Counting the bound states of a flat-bottomed well

In the continuum in three dimensions, H = −∇² + V(r) (ħ = 1, mass ½), with V(r) = −200e^(−r⁴). For E = 0, −60 and −120, limit the number N(ℓ) of levels below E with angular momentum ℓ, and the total Σ(2ℓ + 1)N(ℓ).

Limits and their constants are rounded outwards to the digits shown (lower ones down, upper ones up), before being turned into whole counts. The tables' limits and the percentages come from the printed numbers.

In t = ln r, N(ℓ) counts the levels of −d²/dt² − q below −λ², where λ = ℓ + ½ and q = r²(E − V). At E = 0, q = 200r²e^(−r⁴), which peaks at r ≈ 0.84. As q ≤ 85.78 ≤ 9.5², only ℓ ≤ 8 can count (Hardy). Each nodal interval needs its own share of ∫q₊^p dt, where q₊ = max(q, 0) (Bargmann for p = 1, otherwise Glaser–Martin–Grosse–Thirring):
∫q₊ dt = 50√π ≈ 88.623, times 1/2, gives N ≤ 44.32/λ
∫q₊² dt = 5000, times 3/16, gives N ≤ 937.5/λ³
∫q₊⁴ dt = 25000000, times 945/8192, gives N ≤ 2884000/λ⁷
∫√q₊ dt ≈ 15.244, times 2/π, gives N ≤ 9.71, as V is monotonic (Calogero–Cohn)
Solvable wells in t, with y ∝ r^b, give both limits. Morse's c + A(2y − y²) has ⌈(√A − √(λ² − c))/|b| − ½⌉ levels. Pöschl and Teller's c + Ay/(1 + y)² has ⌈(√(A + b²/4) − 2√(λ² − c))/b − ½⌉ levels. A negative count means none. Interval arithmetic proves:
(a) Aimed at ℓ = 6, y = (r/0.84)^(5/4) allows q ≥ −78.38 + 160(2y − y²), so N ≥ ⌈9.619 − 4√(λ² + 78.38)/5⌉.
(b) Aimed at ℓ = 0, y = (r/0.88)² allows q ≥ −0.04 + 79(2y − y²), so N ≥ ⌈3.944 − √(λ² + 0.04)/2⌉.
(c) Aimed at ℓ = 6, y = (r/0.79)⁶ allows q ≤ 31.77 + 268y/(1 + y)², so N ≤ ⌈2.274 − √(λ² − 31.77)/3⌉ for λ² > 31.77.
(d) Aimed at ℓ = 0, y = (r/0.79)^(5/2) allows q ≤ 0.18 + 348y/(1 + y)², so N ≤ ⌈6.979 − 4√(λ² − 0.18)/5⌉.
The table has the three integral limits that depend on λ, which are to be rounded down, and the lettered ones, which are to be rounded up. Then come the range that all the limits prove, Calogero and Cohn's included, and the true N from a validated node count.
ℓ | p=1 | p=2 | p=4 | (a) | (b) | (c) | (d) | proved | N
0 | 88.7 | 7500 | 370000000 | 2.52 | 3.67 | none | 6.77 | 4–7 | 5
1 | 29.6 | 278 | 169000 | 2.43 | 3.18 | none | 5.83 | 4–6 | 4
2 | 17.8 | 60.0 | 4730 | 2.25 | 2.69 | none | 5.01 | 3–6 | 4
3 | 12.7 | 21.9 | 449 | 2.003 | 2.19 | none | 4.20 | 3–5 | 3
4 | 9.85 | 10.3 | 77.2 | 1.67 | 1.69 | none | 3.40 | 2–4 | 2
5 | 8.06 | 5.64 | 18.95 | 1.28 | 1.19 | none | 2.60 | 2–3 | 2
6 | 6.82 | 3.42 | 5.89 | 0.83 | 0.69 | 1.20 | 1.80 | 1–2 | 1
7 | 5.91 | 2.23 | 2.17 | 0.33 | 0.19 | 0.63 | 0.99 | 1 | 1
8 | 5.22 | 1.53 | 0.90 | −0.20 | −0.31 | 0.16 | 0.19 | 0 | 0
The total, 126, is bracketed by 4 + 12 + 15 + 21 + 18 + 22 + 13 + 15 = 120 and 7 + 18 + 30 + 35 + 36 + 33 + 26 + 15 = 200. For ℓ ≤ 8, Bargmann alone allows 751, and all the integrals 349. Numerically, as λ rises from ½, N drops at λ ≈ 0.821, 2.611, 4.456, 6.355 and 8.305. These have Σλ ≈ 22.548 and Σλ³ ≈ 936.31, which are 51% and 99.9% of their Lieb–Thirring limits, 44.32 and 937.5.

At E = −60, q = 200r²e^(−r⁴) − 60r², which peaks at r ≈ 0.74 and vanishes at 1.05. As q ≤ 48.29 ≤ 7.5², only ℓ ≤ 6 can count. The integrals are about 45.006, 1433.6, 2279300 and 10.335, so N ≤ 22.51/λ, 268.8/λ³, 263000/λ⁷ and 6.58.
(a) Aimed at ℓ = 0, y = (r/0.74)² allows q ≥ −0.08 + 40(2y − y²), so N ≥ ⌈2.662 − √(λ² + 0.08)/2⌉.
(b) Aimed at ℓ = 4, y = (r/0.68)⁶ allows q ≤ 15.45 + 164y/(1 + y)², so N ≤ ⌈1.693 − √(λ² − 15.45)/3⌉ for λ² > 15.45.
(c) Aimed at ℓ = 0, y = (r/0.57)³ allows q ≤ 0.24 + 244y/(1 + y)², so N ≤ ⌈4.731 − 2√(λ² − 0.24)/3⌉.
ℓ | p=1 | p=2 | p=4 | (a) | (b) | (c) | proved | N
0 | 45.1 | 2160 | 33700000 | 2.37 | none | 4.67 | 3–5 | 3
1 | 15.1 | 79.7 | 15400 | 1.89 | none | 3.79 | 2–4 | 3
2 | 9.01 | 17.3 | 431 | 1.40 | none | 3.10 | 2–4 | 2
3 | 6.44 | 6.27 | 40.9 | 0.90 | none | 2.43 | 1–3 | 2
4 | 5.01 | 2.95 | 7.04 | 0.40 | 0.97 | 1.75 | 1 | 1
5 | 4.10 | 1.62 | 1.73 | −0.10 | 0.42 | 1.08 | 0–1 | 1
6 | 3.47 | 0.98 | 0.54 | −0.60 | −0.03 | 0.41 | 0 | 0
The total, 56, is bracketed by 3 + 6 + 10 + 7 + 9 = 35 and 5 + 12 + 20 + 21 + 9 + 11 = 78.

At E = −120, q = 40r²(5e^(−r⁴) − 3), which peaks at r ≈ 0.62 and vanishes at 0.845. As q ≤ 20.2 ≤ 4.5², only ℓ ≤ 3 can count. The integrals are about 18.078, 238.97, 66139 and 6.4843, so N ≤ 9.039/λ, 44.81/λ³, 7630/λ⁷ and 4.13.
(a) Aimed at ℓ = 2, y = (r/0.6)² allows q ≥ −2.53 + 21(2y − y²), so N ≥ ⌈1.791 − √(λ² + 2.53)/2⌉.
(b) Aimed at ℓ = 0, y = (r/0.62)^(5/2) allows q ≥ 20(2y − y²), so N ≥ ⌈1.288 − 2λ/5⌉.
(c) Aimed at ℓ = 2, y = (r/0.55)⁶ allows q ≤ 4.88 + 88y/(1 + y)², so N ≤ ⌈1.142 − √(λ² − 4.88)/3⌉ for λ² > 4.88.
(d) Aimed at ℓ = 0, y = (r/0.52)³ allows q ≤ 0.18 + 92y/(1 + y)², so N ≤ ⌈2.737 − 2√(λ² − 0.18)/3⌉.
ℓ | p=1 | p=2 | p=4 | (a) | (b) | (c) | (d) | proved | N
0 | 18.1 | 359 | 977000 | 0.95 | 1.08 | none | 2.57 | 2–3 | 2
1 | 6.03 | 13.3 | 447 | 0.69 | 0.68 | none | 1.78 | 1–2 | 1
2 | 3.62 | 2.87 | 12.6 | 0.30 | 0.28 | 0.76 | 1.10 | 1 | 1
3 | 2.59 | 1.05 | 1.19 | −0.14 | −0.12 | 0.24 | 0.43 | 0–1 | 0
The total, 10, is bracketed by 2 + 3 + 5 = 10 and 3 + 6 + 5 + 7 = 21.